A two-dimensional donor in a disc with a magnetic field and a Robin wall: local-energy bounds

In effective atomic units, H = ½(−i∇ + A)² − 1/r acts in the 2D continuum region r < 12, with ∂ψ/∂r = −0.25ψ at r = 12. The vector potential A_φ = 0.025r describes a uniform field B = 0.05. States go as e^(imφ). Bound E, the lowest level with m = −2, from both sides. Levels are counted within that sector.

Bounds are rounded outwards (lower ones down, upper ones up). Gaps come from the printed numbers.

Here ½(m/r + A_φ)² = 2/r² − 0.05 + 0.0003125r².

Put r = 12x and write the radial function as r² f(x). On 0 < x < 1,
  Hf = [−25x f″ − 125f′ − (600 + 360x − 324x³)f]/(7200x).
The boundary condition is f′(1) = −5f(1). If f > 0 inside, E lies between the extremes of the local energy e = Hf/f (Barta). For e to stay finite, f needs f′(0) = −(24/5)f(0) (the cusp).

For f = a₀ + a₁x + a₂x² that means 24a₀ + 5a₁ = 0 and 5a₀ + 6a₁ + 7a₂ = 0, so f = 5 − 24x + 17x². It has a zero between 0 and 1/2, since f(1/2) = −11/4, and gives no bound.

Degree 6 allows:
  f = 175 − 840x + 1871x² − 2426x³ + 1883x⁴ − 811x⁵ + 149x⁶,
  f′ = −840 + 3742x − 7278x² + 7532x³ − 4055x⁴ + 894x⁵,
  f″ = 3742 − 14556x + 22596x² − 16220x³ + 4470x⁴,
  7200x·Hf = −120300x + 453450x² − 667660x³ + 383775x⁴ + 191424x⁵ − 583464x⁶ + 556452x⁷ − 262764x⁸ + 48276x⁹,
  e = (−120300 + 453450x − 667660x² + 383775x³ + 191424x⁴ − 583464x⁵ + 556452x⁶ − 262764x⁷ + 48276x⁸)/(1260000 − 6048000x + 13471200x² − 17467200x³ + 13557600x⁴ − 5839200x⁵ + 1072800x⁶).
Expand both polynomials in x^j(1 − x)^(8 − j):
j | numerator | denominator | ratio
0 | −120300 | 1260000 | −0.0955
1 | −508950 | 4032000 | −0.1262
2 | −861910 | 6415200 | −0.1344
3 | −836535 | 6912000 | −0.1210
4 | −454851 | 4809600 | −0.0946
5 | −199268 | 2023200 | −0.0985
6 | −68496 | 568800 | −0.1204
7 | −9891 | 93600 | −0.1057
8 | −811 | 7200 | −0.1126
The denominators are positive, so f has no other zero and e is a weighted mean of the ratios. Rows 2 and 4, rounded outwards, prove −0.1344 ≤ E ≤ −0.0945. Subdivision sharpens that to −0.1200 ≤ E ≤ −0.0954, with e least near x = 0.38.

Degree 8 does better:
  f = 195 − 936x + 2167x² − 3230x³ + 3430x⁴ − 2633x⁵ + 1389x⁶ − 446x⁷ + 65x⁸,
  f′ = −936 + 4334x − 9690x² + 13720x³ − 13165x⁴ + 8334x⁵ − 3122x⁶ + 520x⁷,
  f″ = 4334 − 19380x + 41160x² − 52660x³ + 41670x⁴ − 18732x⁵ + 3640x⁶,
  7200x·Hf = −158700x + 732510x² − 1522940x³ + 1763661x⁴ − 1036392x⁵ − 73490x⁶ + 722880x⁷ − 731532x⁸ + 426636x⁹ − 144504x¹⁰ + 21060x¹¹,
  e = (−158700 + 732510x − 1522940x² + 1763661x³ − 1036392x⁴ − 73490x⁵ + 722880x⁶ − 731532x⁷ + 426636x⁸ − 144504x⁹ + 21060x¹⁰)/(1404000 − 6739200x + 15602400x² − 23256000x³ + 24696000x⁴ − 18957600x⁵ + 10000800x⁶ − 3211200x⁷ + 468000x⁸).
Expand both polynomials in x^j(1 − x)^(10 − j):
j | numerator | denominator | ratio
0 | −158700 | 1404000 | −0.11303
1 | −854490 | 7300800 | −0.11704
2 | −2071850 | 18129600 | −0.11428
3 | −3093499 | 27432000 | −0.11277
4 | −3129245 | 27518400 | −0.11371
5 | −2235741 | 19245600 | −0.11617
6 | −1098855 | 9561600 | −0.11492
7 | −372417 | 3297600 | −0.11294
8 | −88039 | 763200 | −0.11536
9 | −12413 | 108000 | −0.11494
10 | −811 | 7200 | −0.11264
Rows 1 and 10, rounded outwards, prove −0.11705 ≤ E ≤ −0.11263. Subdivision sharpens that to −0.11482 ≤ E ≤ −0.11263, with e least near x = 0.20.

The next level in the sector is Δ ≈ 0.0916 higher. Polynomials fitted to flatten e about a numerical solution's energy, checked exactly, give:
degree | lower | upper | gap/Δ | seconds
4 | −0.20 | −0.02 | 2.0 | 0.008
6 | −0.121 | −0.107 | 0.15 | 0.01
8 | −0.11464 | −0.11418 | 0.0050 | 0.01
10 | −0.114425 | −0.114413 | 1.3e-4 | 0.02
13 | −0.114419237 | −0.114419206 | 3.4e-7 | 0.03

At E ≈ −0.1144 the eigenfunction's series begins 1 − 4.8x + 11.1x² − 17.0x³ + 19.6x⁴ − 18.8x⁵, and f/195 begins 1 − 4.8x + 11.1x² − 16.6x³ + 17.6x⁴ − 13.5x⁵. The printed f of degree 8 has ⟨r⟩ ≈ 6.351, against 6.348 for the eigenfunction (both uncertified). Its bounds are 0.024 Δ apart, while its mean energy is only 1.1e-6 Δ above E (from unrounded values).

Local-energy bounds on the same level as the outer wall moves:
outer wall's r | lower | upper
8.4 | −0.113128 | −0.113127
10.8 | −0.114871 | −0.114870
12 | −0.114420 | −0.114419
15.6 | −0.113448 | −0.113447
Enlarging the cavity from 10.8 to 12 raises the level, which couldn't happen with ψ = 0 on that wall.